CO¹³⁺ at a bond length of 2, lowest δ state: a moment bootstrap for the energy, and which identities to add

An electron moves around two fixed nuclei on the z axis: A, of charge 8, at z = −1, and B, of charge 6, at z = 1. Its distances are a from A and b from B. E is the lowest level with angular momentum 2 about the z axis. In atomic units, without the constant Coulomb energy between A and B,
  H = −∇²/2 + V, with V = −8/a − 6/b.
A large variational calculation gives E ≈ −6.41631 (computed), and the continuum for this symmetry starts at 0. The task is to prove a lower bound without a basis set.

The configurations are |a − b| ≤ 2 ≤ a + b. Let c = (a² + b² − 4)/(2ab), the cosine of the angle between the directions to A and B. The lowest state is unique and has no nodes beyond those that its symmetry forces, so it is χ times a function of a and b, where χ = (x + iy)². As ∇²χ = 0, ∇²(χf) = χΔf, where Δf = ∇²f + 2∇χ·∇f/χ. Then
  |∇a|² = 1, |∇b|² = 1, ∇a·∇b = c, Δa = 6/a, Δb = 6/b.

Let ψ be the lowest state, ⟨X⟩ the mean of X with weight |ψ|², and g = ∇ ln(ψ/χ). For any function f, ⟨f(H − E)⟩ = 0, which after integrating by parts reads
  ⟨f|g|²/2 + f(V − E) − Δf/4⟩ = 0.
For any vector field Y, integrating by parts gives
  ⟨Y·g + div Y/2⟩ = 0,
where div includes the weight |χ|², so that div(h∇v) = ∇h·∇v + hΔv. Here Y and ∇f must stay bounded near the charges, have no jumps, and grow at most like a power, so that no boundary term is left. The bootstrap keeps a few of these identities, forgets that they come from a wave function, and allows any probability distribution of the configuration and of g that satisfies them. The bound is the lowest energy of any allowed distribution. An identity that this distribution already satisfies can't improve it alone. One that it violates may not either, if other distributions tie with it. To prove a bound, add the identities with multipliers, so that f and Y become sums. Completing the square in g gives
  ⟨f(V − E) − Δf/4 + div Y/2 − |Y|²/(2f)⟩ ≤ 0, provided that f ≥ 0.
So if the function in these brackets is nowhere negative with E₀ in place of E, then (E − E₀)⟨f⟩ ≥ 0, and E ≥ E₀. “Proved” means that this was verified rigorously for all configurations by Bernstein subdivision. Proved bounds are rounded down, and the gaps and their percentages come from the bounds and E as printed. Limits are for ε → 0⁺, and a vanishing probability can still add to a mean that is large there. The distributions are rounded, so they meet even the kept identities only to within about 3% of their terms.

Each round scans a list of 21 simple identities for single additions, taking each f with its matching Y. It also looks for groups, by adding all the identities up to some degree and, if they gain, dropping the least useful in turn. It sets aside additions that gain too little, are numerically doubtful, or would bring more than 6 new identities or 17 in all. Of the rest it keeps the one with the largest estimate of ln(old gap/new gap)/(n + 1), even if another has a better bound. Here n is the number of identities added, and the gap is to the computed E. Any other additions shown are picked afterwards, and only if their bounds are worse and don't nearly tie. The tests on the distributions also come afterwards, and play no part in the choice.

Start with (1), (2) and (3):
  (1) f = 1: ⟨|g|²⟩/2 − 8⟨1/a⟩ − 6⟨1/b⟩ − E = 0.
  (2) Y = ∇a: ⟨∇a·g⟩ + 3⟨1/a⟩ = 0.
  (3) Y = ∇b: ⟨∇b·g⟩ + 3⟨1/b⟩ = 0.
With f = 1 and Y = 2.67∇a + 2∇b, E ≥ −11 is proved, which leaves a gap of 4.6 to the computed E.
The allowed distribution with the lowest energy is about this one (computed), which no wave function has:
  probability 1 at a = 1, b = 3 (on the axis, on the side of A), with g = −2.67∇a − 2∇b
  probability 1.2ε at a = 2 + ε, b = ε (at B), with g = −2.67∇a − 2∇b
  probability 0.56ε at a = ε, b = 2 + ε (at A), with g = −2.67∇a − 2∇b

Round 1. Some of the candidate identities, tested on this distribution with E = −11:
  (4) f = ab: ⟨ab|g|²⟩/2 − 3⟨a/b⟩/2 − 3⟨b/a⟩/2 − 6⟨a⟩ − 8⟨b⟩ − ⟨c⟩/2 − E⟨ab⟩ = 0.
    Here the left side is 32.7 − 4.1 − 6.2 − 6.0 − 24.0 − 0.5 + 33.0 ≈ 24.9.
  (5) Y = ab∇a: ⟨ab∇a·g⟩ + 7⟨b⟩/2 + ⟨ac⟩/2 = 0.
    Here the left side is −14.0 + 10.5 + 0.5 ≈ −3.0.
  (6) Y = ab∇b: ⟨ab∇b·g⟩ + 7⟨a⟩/2 + ⟨bc⟩/2 = 0.
    Here the left side is −14.0 + 3.5 + 1.5 ≈ −9.0.
  (7) f = b²: ⟨b²|g|²⟩/2 − 7/2 − 8⟨b²/a⟩ − 6⟨b⟩ − E⟨b²⟩ = 0.
    Here the left side is 98.1 − 3.5 − 89.9 − 18.0 + 99.0 ≈ 85.7.
  (8) Y = b²∇a: ⟨b²∇a·g⟩ + 3⟨b²/a⟩ + ⟨bc⟩ = 0.
    Here the left side is −42.0 + 33.7 + 3.0 ≈ −5.3.
  (9) Y = b²∇b: ⟨b²∇b·g⟩ + 4⟨b⟩ = 0.
    Here the left side is −42.0 + 12.0 ≈ −30.0.
  (10) f = b: ⟨b|g|²⟩/2 − 3⟨1/b⟩/2 − 6 − 8⟨b/a⟩ − E⟨b⟩ = 0.
    Here the left side is 32.7 − 2.3 − 6.0 − 33.0 + 33.0 ≈ 24.4.
  (11) Y = b∇a: ⟨b∇a·g⟩ + 3⟨b/a⟩ + ⟨c⟩/2 = 0.
    Here the left side is −14.0 + 12.4 + 0.5 ≈ −1.1.
  (12) Y = a∇b: ⟨a∇b·g⟩ + 3⟨a/b⟩ + ⟨c⟩/2 = 0.
    Here the left side is −4.67 + 8.20 + 0.50 ≈ 4.03.
  (13) Y = a∇a: ⟨a∇a·g⟩ + 7/2 = 0.
    Here the left side is −4.67 + 3.50 ≈ −1.17.
  (14) f = a: ⟨a|g|²⟩/2 − 3⟨1/a⟩/2 − 8 − 6⟨a/b⟩ − E⟨a⟩ = 0.
    Here the left side is 10.9 − 2.3 − 8.0 − 16.4 + 11.0 ≈ −4.8.
  (15) f = a²: ⟨a²|g|²⟩/2 − 7/2 − 6⟨a²/b⟩ − 8⟨a⟩ − E⟨a²⟩ = 0.
    Here the left side is 10.9 − 3.5 − 30.8 − 8.0 + 11.0 ≈ −20.4.
  (16) Y = a²∇a: ⟨a²∇a·g⟩ + 4⟨a⟩ = 0.
    Here the left side is −4.67 + 4.00 ≈ −0.67.
  (17) Y = a²∇b: ⟨a²∇b·g⟩ + 3⟨a²/b⟩ + ⟨ac⟩ = 0.
    Here the left side is −4.7 + 15.4 + 1.0 ≈ 11.7.
Adding identities to those kept so far would give (computed):
  (4), (5) and (6): no gain (meaning under about 1% of what is left to gain)
  (7), (8) and (9): E ≥ −7.22
  (10), (11), (12) and (13): E ≥ −6.49
  (12), (13) and (14): E ≥ −7.25
  (15), (16) and (17): E ≥ −7.09
Keep (10), (11), (12) and (13). Leaving one of them out would give, for example (computed):
  (10), (11) and (12) alone: E ≥ −7.37
  (10), (11) and (13) alone: E ≥ −6.87
With f = 1 + 0.98b and Y = (2.25 − 1.18a + 3.2b)∇a + (1.13 + 1.3a)∇b, E ≥ −6.495 is proved, which leaves a gap of 0.079.
The allowed distribution with the lowest energy is about this one (computed), which no wave function has:
  probability 0.561 at a = 0.98, b = 1.99 (on the side of A), with g = −2.53∇a − 0.815∇b
  probability 0.23 at a = 1.63, b = 0.94 (on the side of B), with g = −1.74∇a − 1.69∇b
  probability 0.14 at a = 1.08, b = 3.08 (on the axis, on the side of A), with g = −2.7∇a − 0.63∇b
  probability 0.069 at a = 3.9, b = 1.9 (on the axis, on the side of B), with g = −1.3∇a − 2.17∇b

Round 2. Some of the candidate identities, tested on this distribution with E = −6.495:
  (4) as above.
    Here the left side is 10.9 − 1.3 − 2.6 − 8.1 − 15.2 − 0.2 + 15.7 ≈ −0.8.
  (5) as above.
    Here the left side is −6.83 + 6.63 + 0.25 ≈ 0.05.
  (6) as above.
    Here the left side is −5.37 + 4.71 + 0.40 ≈ −0.26.
  (18) Y = b∇b: ⟨b∇b·g⟩ + 7/2 = 0.
    Here the left side is −3.78 + 3.50 ≈ −0.28.
  (15) as above.
    Here the left side is 10.9 − 3.5 − 9.2 − 10.8 + 15.3 ≈ 2.7.
  (16) as above.
    Here the left side is −6.56 + 5.38 ≈ −1.18.
  (17) as above.
    Here the left side is −5.82 + 4.58 + 0.49 ≈ −0.75.
Adding identities to those kept so far would give (computed):
  (4), (5) and (6): E ≥ −6.461
  (18): E ≥ −6.482
  (15), (16) and (17): E ≥ −6.457
Keep (15), (16) and (17). Leaving one of them out would give, for example (computed):
  (15) and (16) alone: E ≥ −6.483
  (15) and (17) alone: E ≥ −6.476
With f = 1 + 0.895b + 0.04a² and Y = (1.64 − 0.04a + 2.9b − 0.3a²)∇a + (1.39 + 0.5a + 0.4a²)∇b, E ≥ −6.458 is proved, which leaves a gap of 0.042.
The allowed distribution with the lowest energy is about this one (computed), which no wave function has:
  probability 0.41 at a = 0.9, b = 2 (on the side of A), with g = −2.54∇a − 0.767∇b
  probability 0.25 at a = 2.24, b = 1.34 (on the side of B), with g = −1.64∇a − 1.88∇b
  probability 0.18 at a = 1.3, b = 1.1 (on the side of B), with g = −2.08∇a − 1.32∇b
  probability 0.16 at a = 1.34, b = 3.34 (on the axis, on the side of A), with g = −2.64∇a − 0.68∇b
  probability 0.029ε at a = ε, b = 2 + ε (at A), with g = −2.67∇a − 0.5∇b

Round 3. Some of the candidate identities, tested on this distribution with E = −6.458:
  (4) as above.
    Here the left side is 10.8 − 1.3 − 2.5 − 8.3 − 15.1 − 0.2 + 15.9 ≈ −0.7.
  (5) as above.
    Here the left side is −6.68 + 6.61 + 0.23 ≈ 0.16.
  (6) as above.
    Here the left side is −5.49 + 4.82 + 0.40 ≈ −0.27.
  (14) as above.
    Here the left side is 5.66 − 1.28 − 8.00 − 5.28 + 8.90 ≈ 0.00.
  (9) as above.
    Here the left side is −9.42 + 7.55 ≈ −1.87.
  (18) as above.
    Here the left side is −3.86 + 3.50 ≈ −0.36.
Adding identities to those kept so far would give (computed):
  (4), (5) and (6): E ≥ −6.433
  (14): no gain
  (9): E ≥ −6.447
  (18): E ≥ −6.451
Keep (4), (5) and (6). Leaving one of them out would give, for example (computed):
  (4) and (6) alone: E ≥ −6.437
  (4) and (5) alone: E ≥ −6.455
With f = 1 + 0.204b + 0.006a² + 0.004ab and Y = (2.2493 − 0.484a + 0.76b − 0.12a² + 0.2ab)∇a + (0.567 + 0.79a + 0.09a² − 0.2ab)∇b, E ≥ −6.4335 is proved, which leaves a gap of 0.017.
The allowed distribution with the lowest energy is about this one (computed), which no wave function has:
  probability 0.565 at a = 0.93, b = 1.98 (on the side of A), with g = −2.52∇a − 0.71∇b
  probability 0.23 at a = 1.77, b = 2.64 (on the side of A), with g = −2.51∇a − 0.833∇b
  probability 0.15 at a = 2.21, b = 1.31 (on the side of B), with g = −1.66∇a − 1.66∇b
  probability 0.047 at a = 1.47, b = 0.65 (on the side of B), with g = −1.71∇a − 1.51∇b
  probability 0.008 at a = 0.2, b = 2.2 (on the axis, on the side of A), with g = −2.69∇a − 0.44∇b
  probability 0.0022ε² at a = 1/ε, b = 1/ε + 2 (far away, on the axis, on the side of A), with g = −8∇a + 11∇b

Round 4. Some of the candidate identities, tested on this distribution with E = −6.4335:
  (19) f = ab²: ⟨ab²|g|²⟩/2 − 7⟨a⟩/2 − 3⟨b²/a⟩/2 − 6⟨ab⟩ − 8⟨b²⟩ − ⟨bc⟩ − E⟨ab²⟩ = 0.
    Here the left side tends to +∞.
  (20) Y = ab²∇a: ⟨ab²∇a·g⟩ + 7⟨b²⟩/2 + ⟨abc⟩ = 0.
    Here the left side tends to +∞.
  (21) Y = ab²∇b: ⟨ab²∇b·g⟩ + 4⟨ab⟩ + ⟨b²c⟩/2 = 0.
    Here the left side tends to +∞.
  (8) as above.
    Here the left side is −11.6 + 10.8 + 0.7 ≈ −0.1.
  (14) as above.
    Here the left side is 5.36 − 1.32 − 8.00 − 4.68 + 8.59 ≈ −0.05.
  (18) as above.
    Here the left side is −3.43 + 3.50 ≈ 0.07.
  (7) as above.
    Here the left side is 17.5 − 3.5 − 28.9 − 11.8 + 26.6 ≈ −0.1.
  (9) as above.
    Here the left side is −7.46 + 7.88 ≈ 0.42.
Adding identities to those kept so far would give (computed):
  (19), (20) and (21): E ≥ −6.4263
  (8): no gain
  (14): E ≥ −6.4323
  (18): E ≥ −6.4324
  (7), (8) and (9): E ≥ −6.4295
Keep (19), (20) and (21). Leaving one of them out would give, for example (computed):
  (19) and (21) alone: E ≥ −6.4265
  (19) and (20) alone: E ≥ −6.4314
With f = 1 + 0.1605b + 0.02a² − 0.13ab + 0.025ab² and Y = (2.1937 − 0.525a + 0.64b − 0.01a² − 0.1ab + 0.04ab²)∇a + (0.5546 + 0.78a + 0.03a² − 0.35ab + 0.046ab²)∇b, E ≥ −6.4266 is proved, which leaves a gap of 0.010.
The allowed distribution with the lowest energy is about this one (computed), which no wave function has:
  probability 0.457 at a = 0.96, b = 1.78 (on the side of A), with g = −2.39∇a − 0.754∇b
  probability 0.29 at a = 1.66, b = 2.64 (on the side of A), with g = −2.51∇a − 0.776∇b
  probability 0.16 at a = 2.25, b = 1.35 (on the side of B), with g = −1.64∇a − 1.55∇b
  probability 0.059 at a = 0.52, b = 2.52 (on the axis, on the side of A), with g = −2.67∇a − 0.5∇b
  probability 0.031 at a = 1.5, b = 0.7 (on the side of B), with g = −1.69∇a − 1.4∇b
  probability 0.003 at a = 1.8, b = 3.8 (on the axis, on the side of A), with g = −2.79∇a − 0.6∇b

Round 5. Some of the candidate identities, tested on this distribution with E = −6.4266:
  (14) as above.
    Here the left side is 5.25 − 1.29 − 8.00 − 4.65 + 8.76 ≈ 0.07.
  (9) as above.
    Here the left side is −8.08 + 7.91 ≈ −0.17.
  (8) as above.
    Here the left side is −11.6 + 10.8 + 0.8 ≈ 0.0.
  (18) as above.
    Here the left side is −3.54 + 3.50 ≈ −0.04.
Adding identities to those kept so far would give (computed):
  (14): E ≥ −6.4248
  (9): E ≥ −6.4258
  (8): no gain
  (18): E ≥ −6.4258
Keep (14). With f = 1 + 0.25a + 0.2188b − 0.037a² − 0.21ab + 0.038ab² and Y = (1.956 + 0.072a + 0.94b − 0.17a² − 0.3ab + 0.07ab²)∇a + (0.7372 + 0.91a + 0.04a² − 0.476ab + 0.066ab²)∇b, E ≥ −6.4251 is proved, which leaves a gap of 0.0088.

With 17 identities, the gap is 0.19% of the first one, and 0.14% of the binding energy.